Raising a lower bound a few operators at a time: the valence electrons of the radical [GaH2] with its H2–Ga–H3 angle at 155°

The radical GaH₂ (SMILES [GaH2]), with its H2–Ga–H3 angle set to 155°. Bond lengths in Å: Ga–H2, Ga–H3 1.84. We keep 5 electrons in 6 localized ROHF/def2-SVP orbitals of the doublet, and freeze the other 28. Filled in the mean field: 1 = σ(Ga–H2), 2 = σ(Ga–H3). Half filled: 3 = sp(Ga). Empty: 4 = p(Ga), 5 = σ*(Ga–H2), 6 = σ*(Ga–H3).

Let a_p and b_p remove an up and a down electron from orbital p, and E_pq = a_p†a_q + b_p†b_q. Then H = Σ h_pq E_pq + ½ Σ (pq|rs) (E_pq E_rs − δ_qr E_ps) is defined by these rounded integrals, with h_pq = h_qp and (pq|rs) = (qp|rs) = (rs|pq). Any others are set to zero. That can drop small repulsion integrals, apart from their mean field, which we add to h. With that and the rounding, this H is only a model of the active space. Energies are in millihartree.
h11 = −1624, h22 = −1624, h33 = −1289, h44 = −1256, h55 = −1169, h66 = −1169, h12 = −73, h13 = −35, h15 = −19, h16 = −24, h23 = −35, h25 = −24, h26 = −19, h35 = −41, h36 = −41, h56 = −139
(11|11) = 475, (11|22) = 206, (11|33) = 274, (11|44) = 272, (11|55) = 420, (11|66) = 238, (22|22) = 475, (22|33) = 274, (22|44) = 272, (22|55) = 238, (22|66) = 420, (33|33) = 336, (33|44) = 279, (33|55) = 274, (33|66) = 274, (44|44) = 317, (44|55) = 273, (44|66) = 273, (55|55) = 407, (55|66) = 254, (66|66) = 407
(13|13) = 36, (14|14) = 25, (15|15) = 99, (16|16) = 17, (23|23) = 36, (24|24) = 25, (25|25) = 17, (26|26) = 99, (34|34) = 29, (35|35) = 34, (36|36) = 34, (45|45) = 18, (46|46) = 18, (56|56) = 14
(11|13) = −45, (11|15) = −61, (11|16) = −20, (11|23) = 24, (11|25) = 35, (11|26) = 30, (11|35) = 66, (11|36) = −27, (22|13) = 24, (22|15) = 30, (22|16) = 35, (22|23) = −45, (22|25) = −20, (22|26) = −61, (22|35) = −27, (22|36) = 66, (33|12) = 10, (33|13) = 32, (33|15) = 10, (33|16) = −9, (33|23) = 32, (33|25) = −9, (33|26) = 10, (33|56) = −16, (44|12) = 17, (44|13) = 21, (44|15) = 35, (44|23) = 21, (44|26) = 35, (55|13) = −39, (55|15) = −55, (55|23) = 21, (55|25) = 27, (55|26) = 32, (55|35) = 47, (55|36) = −14, (66|13) = 21, (66|15) = 32, (66|16) = 27, (66|23) = −39, (66|26) = −55, (66|35) = −14, (66|36) = 47
(12|15) = 17, (12|26) = 17, (13|15) = 39, (13|25) = −12, (13|35) = −18, (14|24) = 15, (14|34) = 17, (14|45) = 17, (15|26) = 9, (15|35) = −36, (15|56) = 10, (16|23) = −12, (16|35) = −10, (16|36) = 14, (16|56) = 9, (23|26) = 39, (23|36) = −18, (24|34) = 17, (24|46) = 17, (25|35) = 14, (25|36) = −10, (25|56) = 9, (26|36) = −36, (26|56) = 10, (35|36) = −12

E₀ is the lowest energy of this finite-basis H for 5 electrons with total spin 1/2. ⟨H⟩ is linear in the moments γ_pq = ⟨E_pq⟩ and Γ(pq|rs) = ⟨E_pq E_rs⟩ − δ_qr γ_ps, the spin-free one- and two-electron reduced density matrices (RDMs). As H is real, we can take the state to be real, with γ_pq = γ_qp and Γ(pq|rs) = Γ(rs|pq) = Γ(qp|sr). Minimizing ⟨H⟩ over all values of the moments that meet a chosen set of necessary conditions is a semidefinite program, and gives a lower bound (the variational 2-RDM method, or bootstrap).

Our operators are the excitations E_pq, the triplet excitations M_pq = √6 b_p†a_q, the singlet pairs S_pq = b_q a_p + b_p a_q, the triplet pairs T_pq = √6 a_q a_p, the hole pairs S† and T†, and c_p = √2 a_p and c†. The square roots only clear fractions. Averaging a state over all directions of its spin leaves γ and Γ unchanged, so we always do so, for trial states too. Then γ and Γ determine the averages of our operators' products. Normal ordering gives
⟨E_pq†E_rs⟩ = δ_pr γ_qs + Γ(qp|rs)
⟨M_pq†M_rs⟩ = 3δ_pr γ_qs − Γ(qp|rs) − 2Γ(qs|rp)
⟨T_pq†T_rs⟩ = Γ(pr|qs) − Γ(ps|qr)

The N-representability conditions that we impose are:
- Sum rules, two for the number of electrons and one for the total spin: Σ γ_pp = 5, Σ_r Γ(pq|rr) = 4γ_pq and Σ Γ(pq|qp) = −4.
- Box bounds: 0 ≤ γ_pp ≤ 2, 0 ≤ Γ(pp|qq) ≤ 4, and any other γ is within ±1 and Γ within ±2.
- ⟨A†A⟩ ≥ 0 for each single operator A above.
- The square O†O has ⟨O†O⟩ ≥ 0 for every real combination O of the operators in a chosen basis, so that their moment matrix ⟨A†B⟩ is positive semidefinite. It has a block for each type of operator, and the constant 1 counts as type E. Complete blocks give the P (S, T), Q (S†, T†) and G (E, M) conditions.

This H is small enough to diagonalize, so we do that first. To make a trial state, we take the main kets of the exact lowest state, and optimize and round their amplitudes. This trial state, which we don't normalize, gives an upper bound. In its kets, pq creates the singlet pair a_p†b_q† + a_q†b_p†, pp creates a_p†b_p†, and a lone p creates a_p†.
ψ = 100|11 22 3⟩ − 11|11 66 3⟩ − 11|22 55 3⟩ − 6|11 66 2⟩ − 6|22 55 1⟩ + 5|11 33 6⟩ + 5|22 33 5⟩ − 4|11 36 2⟩ + 4|11 44 2⟩ − 4|22 35 1⟩ + 4|22 44 1⟩ − 3|11 44 3⟩ − 3|22 44 3⟩ + 2|11 22 5⟩ + 2|11 22 6⟩ + 2|11 25 6⟩ + 2|11 55 2⟩ − 2|11 56 3⟩ + 2|12 33 5⟩ + 2|12 33 6⟩ + 2|12 44 3⟩ + 2|16 22 5⟩ − 2|22 56 3⟩ + 2|22 66 1⟩ − |11 26 3⟩ − |11 35 2⟩ − |11 55 3⟩ − |12 55 3⟩ − |12 66 3⟩ − |15 22 3⟩ + |15 33 2⟩ − |22 36 1⟩ − |22 66 3⟩ + |26 33 1⟩ + |55 66 3⟩
Its energy is U ≈ −5025.261, and its correlation energy, counted from its first ket, is 38. The orbitals hold 1.96, 1.96, 0.99, 0.01, 0.04 and 0.04 electrons. By the gap we mean U minus the lower bound, and by a gain or loss a rise or fall of the lower bound. We also solve with complete blocks beforehand, and use that bound and E₀ to judge our progress and decide when to stop.

We start from the 100 operators that come nearest to annihilating ψ, and add 8 by a quick search that, after each solve, takes the candidate with the highest estimated gain per operator. That gives this basis:
Complete blocks: S
Block E: all but the constant, E11, E22, E31, E32, E33, E41, E42, E43, E52, E53, E61 and E63
Block M: all but M31, M32, M33, M41, M42, M43, M51, M52, M53, M61, M62 and M63
Block S†: all but S34†, S35†, S36†, S45†, S46†, S55†, S56† and S66†
Block T: all but T12, T13 and T23
Block T†: all but T34†, T35†, T36†, T45†, T46† and T56†
Block c: c4, c5, c6
Block c†: c1†, c2†
The bound is then −5149.0.

At each step we look for single operators or small groups that would rule out the current minimizer, and shortlist them, mainly by cheap estimates that use ψ. We try each candidate by solving again, and keep the one that raises the bound most per operator. Those that we show or work through are picked afterwards: the winner, and a sample that favours large gains and violations. Choices are made before rounding, and ties or very near ties are broken arbitrarily. Gains, losses and computed bounds follow from the rounded gaps, so a very small gain or loss shows as zero. Moments, matrix entries, weights and other diagnostics are each rounded from unrounded values, so they can disagree in the last digits, or show as zero when small. Numbers are computed in floating point unless they are called proved. Proved bounds are rounded outwards, and the windows between them come from the printed numbers, as do percentages. By the minimizer we mean the optimal moments, taken near their analytic centre if they aren't unique.

The dual solution is a certificate: it writes ⟨H⟩ as the bound plus nonnegative terms, such as weighted squares. A term's slack is its value in ψ, so the slacks add up to the gap and show where the bound, or ψ, falls short. In a tight certificate, an operator's square can therefore have a large weight only if the operator nearly annihilates ψ. A certificate's split into squares isn't unique, so squares that we quote in different places can come from different splits. If a square averages to −v at the minimizer, forcing it up to zero should raise the bound by about kv²/2, where k is its stiffness. A new operator often gains more than that, since it allows other squares too. One extra solve gives the stiffness of every square: 1/k = gᵀ(∇²Φ)⁻¹g, where g is the gradient of that average with respect to the independent moments, and Φ = −μ Σ log det is the interior-point solver's barrier, summed over the blocks and scalar inequalities, at the central path's point with μ = gap/200.

Step 1. The gap is 123.7. We try 29 candidates, and show 6.
Slack in each block or other part of the certificate, leaving out any that rounds to zero: E 28, M 6, S 74, S† 12, T 2, T† 2.
Terms with most slack, taking at most one from each block: the square of S35 + S36 + 0.9 S55 + 0.9 S66 + … with weight 16 has 31; the square of E13 + E23 + 0.6 E15 + 0.6 E26 + … with weight 20 has 18.
The off-diagonal moments that lower the minimizer's energy most, relative to ψ, are γ56 = 0.12 (0.01 in ψ; coefficient −278 in ⟨H⟩, counting every term with this moment), Γ(11|36) = 0.62 (0.06 in ψ; coefficient −54 in ⟨H⟩), Γ(22|35) = 0.62 (0.06 in ψ; coefficient −54 in ⟨H⟩) and Γ(11|26) = −0.42 (0.03 in ψ; coefficient 60 in ⟨H⟩).
add | lowest eigenvector of the enlarged matrix | eigenvalue −v | eigenvector's square in ψ | k | kv²/2 | gain
E11 | 0.5 E26 + 0.5 E15 − 0.4 E36 + 0.3 E11 + … | −0.20 | 0.36 | 130 | 2.6 | 3.8
E32 | 0.7 E16 − 0.5 E32 + 0.3 E36 − 0.3 E15 + … | −0.45 | 0.21 | 61 | 6.2 | 11.7
M33 | 0.5 M33 + 0.3 M15 + 0.3 M26 + 0.3 M55 + … | −0.47 | 0.62 | 21 | 2.3 | 5.9
S35†, S36†, S55†, S66† | 0.4 S11† + 0.4 S22† − 0.4 S12† + 0.3 S35† + … | −0.59 | 0.20 | 82 | 14 | 53.3
T13 | 0.6 T56 + 0.5 T13 − 0.4 T35 − 0.4 T16 + … | −0.94 | 0.75 | 12 | 5.3 | 6.5
T23 | 0.6 T56 − 0.5 T23 + 0.4 T36 + 0.4 T25 + … | −0.94 | 0.75 | 12 | 5.3 | 6.5
We keep S35†, S36†, S55† and S66†. To see why S11† and S55† go together, note that S11†|22 55 3⟩ = S55†|11 22 3⟩. These kets have amplitudes −11 and 100 in ψ, so they cancel in S11† + 0.11 S55†. Its square averages to 0.017 in ψ, against 0.063 for S11† alone. The new certificate has S55† in the square of S11† − 0.56 S15† − 0.34 S13† + 0.19 S55† + …, with weight 56, and its cross terms with S55† supply 44 of the coefficient 99 of Γ(15|15) in ⟨H⟩.

Step 2. The gap is 70.4. We try 29 candidates, and show 9.
Off the diagonal, the energy is lowered most by γ56 = 0.13 (0.01 in ψ; coefficient −278 in ⟨H⟩), Γ(11|13) = 0.31 (0.00 in ψ; coefficient −90 in ⟨H⟩), Γ(22|23) = 0.31 (0.00 in ψ; coefficient −90 in ⟨H⟩) and Γ(11|36) = 0.40 (0.06 in ψ; coefficient −54 in ⟨H⟩).
The minimizer has Γ(13|25) = 0.79 (0.03 in ψ; coefficient −24 in ⟨H⟩) and Γ(16|23) = 0.79 (0.03 in ψ; coefficient −24 in ⟨H⟩). For A = T35, B = T36 and C = T12,
⟨A†A⟩ = Γ(33|55) − Γ(35|53) = 0.20
⟨A†B⟩ = Γ(33|56) − Γ(35|63) = 0.17, ⟨B†B⟩ = Γ(33|66) − Γ(36|63) = 0.20
⟨A†C⟩ = Γ(13|25) − Γ(15|23) = 1.24, ⟨B†C⟩ = Γ(13|26) − Γ(16|23) = −1.24, ⟨C†C⟩ = Γ(11|22) − Γ(12|21) = 4.84
So O = A − B − 0.5C has ⟨O†O⟩ = −1.2, against 1.4 in ψ.
Adding T12 would give the enlarged matrix the lowest eigenvalue −0.59, whose eigenvector's square has stiffness 42, which suggests a gain of 7.3. It gains 10.6.
Other candidates:
add | eigenvector | −v | in ψ | k | kv²/2 | gain
E31 | 0.7 E25 − 0.5 E31 − 0.4 E26 + 0.2 E35 + … | −0.53 | 0.20 | 77 | 11 | 16.7
E31, E61, E63 | 0.6 E25 − 0.4 E31 + 0.3 E23 − 0.3 E61 + … | −0.84 | 0.32 | 69 | 24 | 30.9
E32 | 0.7 E16 − 0.5 E32 − 0.4 E15 + 0.2 E36 + … | −0.53 | 0.20 | 77 | 11 | 16.7
M31 | 0.5 M26 + 0.5 M21 + 0.4 M11 + 0.4 M31 + … | −0.44 | 0.47 | 38 | 3.7 | 5.2
M31, M51, M53 | 0.5 M26 + 0.4 M23 + 0.3 M31 + 0.3 M11 + … | −0.70 | 0.65 | 48 | 12 | 15.9
T13 | 0.6 T56 + 0.5 T13 + 0.5 T36 − 0.3 T16 + … | −0.63 | 0.70 | 16 | 3.2 | 4.1
T13, T23 | 0.6 T56 + 0.4 T13 − 0.4 T23 − 0.3 T35 + … | −1.0 | 0.81 | 15 | 7.5 | 9.2
T23 | 0.6 T56 − 0.5 T23 − 0.5 T35 + 0.3 T25 + … | −0.63 | 0.70 | 16 | 3.2 | 4.1
We keep E31, which moves an electron from σ(Ga–H2) to sp(Ga). The new certificate has E31 in the square of E25 − 0.75 E26 + 0.45 E12 + 0.4 E35 − 0.35 E31 + …, with weight 38, and its cross terms with E31 supply −11 of the coefficient −36 of Γ(13|35) in ⟨H⟩.

Step 3. The gap is 53.7. We try 29 candidates, and show 6.
Terms with most slack: the square of S12† + 0.92 S23† + 0.78 S11† + 0.78 S13† + … with weight 20 has 7; the square of S56 + 0.65 S16 − 0.49 S23 + 0.47 S25 + … with weight 23 has 7; the square of E35 − E36 + 0.48 E25 − 0.48 E15 + … with weight 27 has 7.
The minimizer has Γ(16|35) = 0.59 (0.04 in ψ; coefficient −20 in ⟨H⟩), Γ(15|36) = −0.42 (−0.02 in ψ; coefficient 0 in ⟨H⟩), Γ(11|33) = 1.37, Γ(13|31) = −0.64, Γ(55|66) = 0.13 and Γ(56|65) = 0.01. For O = T56 + 0.4 T13,
⟨O†O⟩ = [Γ(55|66) − Γ(56|65)] + 0.16[Γ(11|33) − Γ(13|31)] + 0.8[Γ(15|36) − Γ(16|35)] = 0.12 + 0.32 − 0.81 = −0.37, against 0.42 in ψ.
Adding T13 would give eigenvalue −0.41 and stiffness 31, so we expect 2.6. It gains 3.7.
Other candidates:
add | eigenvector | −v | in ψ | k | kv²/2 | gain
E53 | 0.7 E16 − 0.5 E53 − 0.4 E26 + 0.2 E13 + … | −0.38 | 0.23 | 88 | 6.4 | 8.8
E63 | 0.7 E25 − 0.5 E63 − 0.4 E15 + 0.2 E23 + … | −0.42 | 0.24 | 79 | 7.0 | 9.9
M51 | 0.6 M12 − 0.3 M21 + 0.3 M36 + 0.1 M51 + … | −0.048 | 0.14 | 200 | 0.2 | 0.6
M53, M63 | 0.5 M15 + 0.5 M26 − 0.3 M25 − 0.3 M16 + … | −0.31 | 0.38 | 90 | 4.3 | 5.7
S56† | 0.6 S23† + 0.5 S13† − 0.3 S11† − 0.2 S56† + … | −0.049 | 0.066 | 800 | 1.0 | 1.8
We keep E63, which moves an electron from sp(Ga) to σ*(Ga–H3).

Step 4. The gap is 43.8. We try 29 candidates, and show 9.
(a) The minimizer has Γ(16|23) = 0.46 (0.03 in ψ; coefficient −24 in ⟨H⟩). For A = E16, B = E15 and C = E32,
⟨A†A⟩ = γ66 + Γ(16|61) = 0.10
⟨A†B⟩ = γ56 + Γ(15|61) = 0.06, ⟨B†B⟩ = γ55 + Γ(15|51) = 0.13
⟨A†C⟩ = Γ(16|23) = 0.46, ⟨B†C⟩ = Γ(15|23) = −0.14, ⟨C†C⟩ = γ22 + Γ(23|32) = 1.12
So O = A − 0.5B − 0.4C has ⟨O†O⟩ = −0.17, against 0.14 in ψ.
Adding E32 would give eigenvalue −0.19 and stiffness 130, so we expect 2.3. It gains 5.5.
(b) The minimizer has Γ(16|35) = 0.37 (0.04 in ψ; coefficient −20 in ⟨H⟩), Γ(15|36) = −0.19 (−0.02 in ψ; coefficient 0 in ⟨H⟩), Γ(11|33) = 1.44, Γ(13|31) = −0.66, Γ(55|66) = 0.078 and Γ(56|65) = 0.006. For O = T56 + 0.3 T13,
⟨O†O⟩ = [Γ(55|66) − Γ(56|65)] + 0.09[Γ(11|33) − Γ(13|31)] + 0.6[Γ(15|36) − Γ(16|35)] = 0.072 + 0.189 − 0.336 = −0.075, against 0.23 in ψ.
Adding T13 would give eigenvalue −0.13 and stiffness 50, so we expect 0.4. It gains 1.0.
(c) The minimizer has Γ(11|36) = 0.29 (0.06 in ψ; coefficient −54 in ⟨H⟩), Γ(11|11) = 1.71 (1.95 in ψ), Γ(22|22) = 1.72 (1.95 in ψ), γ11 = 1.81, γ22 = 1.81, γ66 = 0.15, Γ(11|22) = 3.54, Γ(22|36) = 0.10 and Γ(36|63) = −0.06. For O = E11 − 0.9 E22 − 0.9 E36,
⟨O†O⟩ = [γ11 + Γ(11|11)] + 0.81[γ22 + Γ(22|22)] + 0.81[γ66 + Γ(36|63)] − 1.8Γ(11|22) − 1.8Γ(11|36) + 1.62Γ(22|36) = 3.52 + 2.86 + 0.07 − 6.37 − 0.52 + 0.16 = −0.28, against 0.16 in ψ.
Adding E11 and E22 would give eigenvalue −0.25 and stiffness 120, so we expect 3.8. They gain 15.9, and separately they gain 0.9 and 0.7.
Gains from other candidates: E11 → 0.9; E32 and E53 → 8.4; E33 → 2.4; E61 → 4.3; M31 → 1.9; S56† → 1.1.
We keep E11 and E22. The sum E11 + E55 counts the electrons in σ(Ga–H2) and σ*(Ga–H2) together, and that number fluctuates much less than its parts: its variance is 0.018 in ψ, against 0.072 for E11 alone. The new certificate has E11 in the square of E22 − E11 − 0.7 E35 − 0.55 E55 + …, with weight 40, and its cross terms with E11 supply 56 of the coefficient 132 of Γ(11|35) in ⟨H⟩.

Step 5. The gap is 27.90. We try 31 candidates, and show 6.
Off the diagonal, the energy is lowered most by Γ(22|23) = 0.08 (0.00 in ψ; coefficient −90 in ⟨H⟩), γ56 = 0.038 (0.013 in ψ; coefficient −278 in ⟨H⟩) and Γ(15|15) = −0.28 (−0.21 in ψ; coefficient 99 in ⟨H⟩).
The minimizer has Γ(16|23) = 0.26 (0.03 in ψ; coefficient −24 in ⟨H⟩). For A = E16, B = E15 and C = E32,
⟨A†A⟩ = γ66 + Γ(16|61) = 0.039
⟨A†B⟩ = γ56 + Γ(15|61) = 0.021, ⟨B†B⟩ = γ55 + Γ(15|51) = 0.07
⟨A†C⟩ = Γ(16|23) = 0.26, ⟨B†C⟩ = Γ(15|23) = −0.07, ⟨C†C⟩ = γ22 + Γ(23|32) = 1.06
So O = A − 0.4B − 0.3C has ⟨O†O⟩ = −0.044, against 0.075 in ψ.
Adding E32 would give eigenvalue −0.068 and stiffness 510, so we expect 1.2. It gains 2.92.
Other candidates:
add | eigenvector | −v | in ψ | k | kv²/2 | gain
1 | 0.5 E25 + 0.3 E16 + 0.2 E55 − 0.6 + … | −0.021 | 0.0073 | 5800 | 1.3 | 2.61
E33 | 0.6 E33 − 0.4 E25 − 0.4 E16 + 0.2 E23 + … | −0.10 | 0.012 | 240 | 1.2 | 2.61
M62 | 0.5 M13 − 0.5 M26 − 0.3 M15 + 0.1 M62 + … | −0.030 | 0.046 | 350 | 0.16 | 0.42
S56† | 0.5 S22† − 0.5 S13† + 0.4 S11† + 0.1 S56† + … | −0.021 | 0.030 | 1100 | 0.24 | 0.67
T12, T13, T23 | 0.6 T35 − 0.5 T56 − 0.5 T36 − 0.2 T26 + … | −0.063 | 0.084 | 250 | 0.50 | 0.67
We keep E32, which moves an electron from σ(Ga–H3) to sp(Ga).

Step 6. The gap is 24.98. We try 31 candidates, and show 8.
Slack by part: E 7.2, M 4.0, S 7.6, S† 5.0, T 1.1, T† 0.1.
The minimizer has Γ(33|56) = 0.06 (0.01 in ψ; coefficient −32 in ⟨H⟩) and Γ(35|63) = −0.035 (−0.004 in ψ; coefficient −24 in ⟨H⟩). For A = T35, B = T36, C = T56 and D = T13,
⟨A†A⟩ = Γ(33|55) − Γ(35|53) = 0.1179
⟨A†B⟩ = Γ(33|56) − Γ(35|63) = 0.0931, ⟨B†B⟩ = Γ(33|66) − Γ(36|63) = 0.1055
⟨A†C⟩ = Γ(35|56) − Γ(36|55) = 0.0188, ⟨B†C⟩ = Γ(35|66) − Γ(36|65) = −0.0009, ⟨C†C⟩ = Γ(55|66) − Γ(56|65) = 0.0837
⟨A†D⟩ = Γ(13|35) − Γ(15|33) = 0.1021, ⟨B†D⟩ = Γ(13|36) − Γ(16|33) = −0.0455, ⟨C†D⟩ = Γ(15|36) − Γ(16|35) = −0.3176, ⟨D†D⟩ = Γ(11|33) − Γ(13|31) = 2.581
So O = A − 0.9B − 0.8C − 0.16D has ⟨O†O⟩ = −0.0030, against 0.11 in ψ.
Adding T13 would give eigenvalue −0.0092 and stiffness 1300, so we expect 0.06. It gains 0.13.
Other candidates:
add | eigenvector | −v | in ψ | k | kv²/2 | gain
1 | 0.5 E25 + 0.4 E16 + 0.2 E66 − 0.6 + … | −0.016 | 0.0075 | 6900 | 0.88 | 2.10
E33 | 0.6 E33 − 0.5 E25 − 0.4 E16 + 0.2 E13 + … | −0.077 | 0.012 | 250 | 0.74 | 2.10
E52 | 0.4 E25 − 0.4 E13 + 0.4 E23 + 0.08 E52 + … | −0.011 | 0.029 | 3300 | 0.20 | 0.54
E53 | 0.8 E16 + 0.3 E13 − 0.3 E53 − 0.3 E23 + … | −0.063 | 0.060 | 470 | 0.93 | 2.10
M51, M53, M63 | 0.7 M15 + 0.3 M26 − 0.3 M44 + 0.3 M11 + … | −0.081 | 0.069 | 260 | 0.85 | 1.91
S56† | 0.5 S13† − 0.5 S22† − 0.4 S11† − 0.1 S56† + … | −0.020 | 0.025 | 1600 | 0.32 | 0.72
T23 | 0.6 T15 − 0.6 T35 + 0.4 T36 − 0.04 T23 + … | −0.0026 | 0.017 | 4500 | 0.02 | 0.06
We keep the constant.

Step 7. The gap is 22.88. We try 27 candidates, and show 11.
Terms with most slack: the square of S56 + 0.94 S55 + 0.81 S35 + 0.55 S36 + … with weight 18 has 2.8; the square of E11 − 0.86 E15 − 0.85 E22 + 0.82 E35 + … with weight 39 has 2.7; the square of M21 + 0.95 M12 + 0.94 M11 + 0.92 M22 + … with weight 7.6 has 2.5.
(a) The minimizer has Γ(16|35) = 0.205 (0.04 in ψ; coefficient −20 in ⟨H⟩), Γ(16|23) = 0.15 (0.03 in ψ; coefficient −24 in ⟨H⟩), γ22 = 1.92, γ33 = 0.93, γ66 = 0.073, Γ(16|61) = −0.043, Γ(23|32) = −0.88, Γ(23|53) = 0.00 and Γ(35|53) = −0.03. For O = E16 − 0.2 E53 − 0.1 E32,
⟨O†O⟩ = [γ66 + Γ(16|61)] + 0.04[γ33 + Γ(35|53)] + 0.01[γ22 + Γ(23|32)] − 0.4Γ(16|35) − 0.2Γ(16|23) + 0.04Γ(23|53) = 0.030 + 0.036 + 0.010 − 0.082 − 0.030 + 0.000 = −0.036, against 0.032 in ψ.
Adding E53 would give eigenvalue −0.051 and stiffness 570, so we expect 0.74. It gains 1.69.
(b) The minimizer has γ22 = 1.92 (1.96 in ψ) and Γ(12|21) = −1.87 (−1.91 in ψ; coefficient 0 in ⟨H⟩). For A = M22, B = M11, C = M12 and D = M32,
⟨A†A⟩ = 3γ22 − 3Γ(22|22) = 0.0312
⟨A†B⟩ = −Γ(11|22) − 2Γ(12|21) = −0.0240, ⟨B†B⟩ = 3γ11 − 3Γ(11|11) = 0.039
⟨A†C⟩ = −3Γ(12|22) = −0.0206, ⟨B†C⟩ = 3γ12 − 3Γ(11|12) = 0.021, ⟨C†C⟩ = 3γ22 − 2Γ(11|22) − Γ(12|21) = 0.105
⟨A†D⟩ = −3Γ(22|23) = −0.214, ⟨B†D⟩ = −Γ(11|23) − 2Γ(12|31) = −0.019, ⟨C†D⟩ = −Γ(12|23) − 2Γ(13|22) = −0.229, ⟨D†D⟩ = 3γ22 − 2Γ(22|33) − Γ(23|32) = 3.09
So O = A + 0.4B + 0.3C + 0.1D has ⟨O†O⟩ = −0.0068, against 0.070 in ψ.
Adding M32 would give eigenvalue −0.024 and stiffness 880, so we expect 0.25. It gains 0.71.
Gains from other candidates: E42 → 0.17; E52 → 0.65; E61 → 1.34; M31 → 0.74; M51 → 0.14; M63 → 0.25; S56† → 0.52; T13 → 0.11; T35†, T36† and T56† → 0.00.
We keep E53, which moves an electron from sp(Ga) to σ*(Ga–H2).

Step 8. The gap is 21.19. We try 24 candidates.
As a check, we then solve for each operator not yet in block E, with these gains: E33 → 0.00; E41 → 0.17; E42 → 0.17; E43 → 0.16; E52 → 0.68; E61 → 0.68.
And for each not yet in block M: M31 → 0.62; M32 → 0.62; M33 → 0.39; M41 → 0.00; M42 → 0.00; M43 → 0.00; M51 → 0.07; M52 → 0.04; M53 → 0.20; M61 → 0.04; M62 → 0.07; M63 → 0.20.
And for each not yet in block S†: S34† → 0.00; S45† → 0.00; S46† → 0.00; S56† → 0.69.
And for each not yet in block T: T12 → 0.02; T13 → 0.00; T23 → 0.00.
The best of these is also the best of our candidates. We keep S56†, which puts a singlet pair into σ*(Ga–H2) and σ*(Ga–H3).

Step 9. The gap is 20.50. We try 31 candidates, and show 9.
The minimizer has γ11 = 1.925 (1.958 in ψ) and Γ(11|23) = 0.14 (0.02 in ψ; coefficient 48 in ⟨H⟩). For A = M11, B = M21, C = M23 and D = M31,
⟨A†A⟩ = 3γ11 − 3Γ(11|11) = 0.0228
⟨A†B⟩ = −3Γ(11|12) = −0.0119, ⟨B†B⟩ = 3γ11 − 2Γ(11|22) − Γ(12|21) = 0.091
⟨A†C⟩ = −Γ(11|23) − 2Γ(12|31) = −0.0134, ⟨B†C⟩ = 3γ13 − Γ(12|23) − 2Γ(13|22) = −0.002, ⟨C†C⟩ = 3γ33 − 2Γ(22|33) − Γ(23|32) = 0.101
⟨A†D⟩ = −3Γ(11|13) = −0.199, ⟨B†D⟩ = −2Γ(11|23) − Γ(12|31) = −0.218, ⟨C†D⟩ = −3Γ(13|23) = −0.079, ⟨D†D⟩ = 3γ11 − 2Γ(11|33) − Γ(13|31) = 3.14
So O = A + 0.3B + 0.2C + 0.09D has ⟨O†O⟩ = −0.0027, against 0.062 in ψ.
Adding M31 would give eigenvalue −0.021 and stiffness 820, so we expect 0.18. It gains 0.56.
Gains from other candidates: E41 → 0.18; E41 and E42 → 0.55; E42 → 0.18; E42 and E43 → 0.48; E52 → 0.47; M32 → 0.56; M51 → 0.10; M53 → 0.21.
We keep M31, which moves an electron from σ(Ga–H2) to sp(Ga) and flips its spin.

Step 10. The gap is 19.94. We try 27 candidates, and show 10.
Off the diagonal, the energy is lowered most by Γ(26|26) = −0.27 (−0.21 in ψ; coefficient 99 in ⟨H⟩), Γ(15|15) = −0.26 (−0.21 in ψ; coefficient 99 in ⟨H⟩) and Γ(22|23) = 0.05 (0.00 in ψ; coefficient −90 in ⟨H⟩).
add | eigenvector | −v | in ψ | k | kv²/2 | gain
E41, E42, E43 | 0.6 E24 + 0.6 E14 + 0.4 E34 + 0.2 E54 + … | −0.035 | 0.014 | 3000 | 1.8 | 0.88
E41, E43 | 0.6 E14 + 0.6 E24 + 0.4 E34 + 0.2 E64 + … | −0.023 | 0.014 | 3700 | 1.0 | 0.32
E42 | 0.6 E24 + 0.6 E14 + 0.5 E34 + 0.08 E42 + … | −0.013 | 0.012 | 5000 | 0.42 | 0.11
E42, E43 | 0.6 E24 + 0.6 E14 + 0.4 E34 + 0.2 E54 + … | −0.024 | 0.014 | 3500 | 1.0 | 0.34
E52 | 0.5 E36 + 0.5 E13 − 0.3 E23 − 0.07 E52 + … | −0.0078 | 0.021 | 3200 | 0.10 | 0.43
M32 | 0.7 M22 + 0.4 M12 + 0.3 M13 + 0.07 M32 + … | −0.012 | 0.061 | 740 | 0.05 | 0.31
M33 | 0.5 M21 + 0.4 M12 − 0.4 M66 + 0.06 M33 + … | −0.0081 | 0.061 | 2000 | 0.07 | 0.28
M51 | 0.6 M15 − 0.5 M23 − 0.3 M55 − 0.1 M51 + … | −0.019 | 0.041 | 320 | 0.06 | 0.16
M51, M53, M63 | 0.8 M15 + 0.3 M26 − 0.3 M44 + 0.2 M22 + … | −0.051 | 0.041 | 230 | 0.30 | 1.03
M61 | 0.5 M23 − 0.4 M66 + 0.4 M21 + 0.023 M61 + … | −0.0024 | 0.042 | 1300 | <0.01 | 0.06
We keep E52, which moves an electron from σ(Ga–H3) to σ*(Ga–H2).

Step 11. The gap is 19.51. We try 25 candidates, and show 6.
add | eigenvector | −v | in ψ | k | kv²/2 | gain
E41, E42, E43 | 0.6 E24 + 0.6 E14 + 0.4 E34 + 0.2 E64 + … | −0.036 | 0.014 | 3200 | 2.1 | 1.02
E42 | 0.6 E24 + 0.6 E14 + 0.5 E34 + 0.09 E42 + … | −0.013 | 0.012 | 5400 | 0.46 | 0.13
E43 | 0.6 E14 + 0.6 E24 + 0.4 E34 + 0.1 E43 + … | −0.012 | 0.013 | 4500 | 0.32 | 0.10
M51, M53, M62, M63 | 0.7 M15 + 0.6 M26 − 0.3 M44 − 0.1 M66 + … | −0.078 | 0.039 | 150 | 0.46 | 1.94
M53, M62, M63 | 0.7 M26 + 0.3 M15 − 0.3 M44 + 0.2 M11 + … | −0.051 | 0.051 | 290 | 0.38 | 1.26
M62 | 0.6 M26 + 0.4 M11 − 0.4 M66 − 0.1 M62 + … | −0.019 | 0.037 | 330 | 0.06 | 0.28
We keep M51, M53, M62 and M63. Note that M15|22 55 3⟩ = −M51|11 22 3⟩. These kets have amplitudes −11 and 100 in ψ, so they cancel in M15 − 0.11 M51. Its square averages to 0.028 in ψ, against 0.10 for M15 alone.

Step 12. The gap is 17.57. We try 12 candidates, and show 5.
Slack by part: E 5.1, M 5.8, S 2.8, S† 3.2, T 0.7.
add | eigenvector | −v | in ψ | k | kv²/2 | gain
E41, E42, E43 | 0.7 E14 + 0.6 E24 + 0.4 E34 + 0.1 E43 + … | −0.020 | 0.012 | 2400 | 0.48 | 0.42
E61 | 0.5 E23 + 0.5 E35 − 0.3 E16 − 0.07 E61 + … | −0.0081 | 0.018 | 4900 | 0.16 | 0.55
M32 | 0.6 M26 − 0.4 M22 − 0.4 M15 − 0.1 M32 + … | −0.034 | 0.049 | 650 | 0.38 | 0.68
M33 | 0.5 M26 + 0.5 M15 − 0.3 M55 + 0.1 M33 + … | −0.025 | 0.035 | 1100 | 0.34 | 0.75
M52 | 0.5 M55 − 0.4 M13 − 0.4 M22 − 0.03 M52 + … | −0.0041 | 0.025 | 600 | 0.01 | 0.08
We keep M33, which flips the spin in sp(Ga).

Step 13. The gap is 16.82. We try 9 candidates, and show 4.
add | eigenvector | −v | in ψ | k | kv²/2 | gain
E41, E42 | 0.7 E14 + 0.5 E24 + 0.5 E34 + 0.1 E45 + … | −0.010 | 0.012 | 2200 | 0.11 | 0.09
E61 | 0.5 E23 + 0.4 E35 − 0.4 E16 − 0.07 E61 + … | −0.0081 | 0.017 | 4200 | 0.14 | 0.57
M32 | 0.7 M26 − 0.4 M15 − 0.3 M22 − 0.1 M32 + … | −0.039 | 0.047 | 780 | 0.59 | 0.99
M61 | 0.4 M15 − 0.4 M11 − 0.4 M23 − 0.03 M61 + … | −0.0043 | 0.030 | 740 | 0.01 | 0.06
We keep M32, which moves an electron from σ(Ga–H3) to sp(Ga) and flips its spin.

With 20 operators added, the bound is −5041.09 and the gap is 15.83. We stop here, because little is left to gain in this way.

To judge what completing one block would gain, we can add up kv²/2 over the negative eigenvectors that it would have at the last minimizer:
block | lowest eigenvalue | Σ kv²/2 | gain
E | −0.020 | 0.45 | 1.14
M | −0.031 | 0.10 | 0.33
S† | 0 | 0 | 0.00
T | −0.00072 | <0.01 | 0.01
T† | 0.0086 | 0 | 0.00
Completing every block, which gives all of P, Q and G, would leave a gap of 14.34. Adding the T1 and T2 conditions as well, ⟨O†O + OO†⟩ ≥ 0 for every cubic O, would leave 4.35.

To see which of the first 12 choices still matter, we take each out of the final basis in turn:
operators | gain when added | loss if removed now
S35†, S36†, S55†, S66† | 53.3 | 3.69
E31 | 16.7 | 1.20
E63 | 9.9 | 0.91
E11, E22 | 15.9 | 12.08
E32 | 2.92 | 1.46
1 | 2.10 | 1.42
E53 | 1.69 | 1.24
S56† | 0.69 | 0.50
M31 | 0.56 | 1.10
E52 | 0.43 | 0.60
M51, M53, M62, M63 | 1.94 | 3.16
M33 | 0.75 | 1.06

A cheaper search takes the candidate with the highest score per operator at each step, without trying the others. Let −v be the lowest eigenvalue that the candidate's block would have at the minimizer, and s the average in ψ of that eigenvector's square. To offset the factors √6, we divide the violations in blocks M, T and T† by 3 before comparing them. From the same start, each score picks up to 13 operators, and stops sooner if it finds no candidate that fits. These are its picks, and the gap after each:
By the violation v: E53 → 112.9; E32 → 94.8; S35† → 80.0; S66† → 64.1; S55† → 49.5; S36† → 43.8; E31 → 38.3; E63 → 35.4; E11 and E22 → 22.88; E33 → 21.19; S56† → 20.50; E41 → 20.32.
By the relative violation v/(v + s): E53 → 112.9; E32 → 94.8; S35† → 80.0; S55† → 65.1; S66† → 49.5; S36† → 43.8; E31 → 38.3; E41 → 37.5; E63 → 34.6; E42 → 33.7; E52 → 32.4; S56† → 31.6; E33 → 30.6.
By their product v²/(v + s): E53 → 112.9; E32 → 94.8; S35† → 80.0; E11 and E22 → 40.4; E33 → 33.1; S55† → 30.1; S66† → 26.74; S36† → 25.29; E31 → 22.88; E63 → 21.19; E41 and E42 → 20.58.
By the estimate kv²/2, capped at gap × v/(v + s): E32, E52 and E53 → 87.1; E11 and E22 → 42.4; the constant → 34.6; E31 → 28.21; S66† → 25.96; S55† → 24.19; S36† → 22.84; E41 and E42 → 22.14; S35† → 20.94.
The search above left 19.94 after 13 operators.

The sum-of-squares certificate for the conditions that we chose, rounded to rational numbers and verified in exact arithmetic, proves E₀ ≥ −5041.10. These are some of its main squares:
weight | operator | slack
78 | E22 + 0.92 E66 + 0.61 E36 − 1.46 + … | 1.3
71 | E11 + 0.92 E55 + 0.62 E35 − 2.03 + … | 1.0
56 | E26 + 0.6 E15 + 0.2 E44 − 0.18 E25 + … | 0.6
43 | M15 + 0.27 M13 − 0.24 M55 − 0.21 M44 + … | 1.3
41 | M26 + 0.31 M23 − 0.27 M66 − 0.21 M44 + … | 1.6
26 | S11† + 0.82 S22† + 0.38 S12† + 0.19 S33† + … | 1.1
The sum E22 + E66 counts the electrons in σ(Ga–H3) and σ*(Ga–H3) together, and that number fluctuates much less than its parts: its variance is 0.018 in ψ, against 0.072 for E22 alone.

With the trial state, we have proved −5041.10 ≤ E₀ ≤ −5025.26, a window of 15.84, or 42% of ψ's correlation energy. Our earlier diagonalization gave E₀ ≈ −5027.31, so the lower bound is off by 13.79 and the upper by 2.05.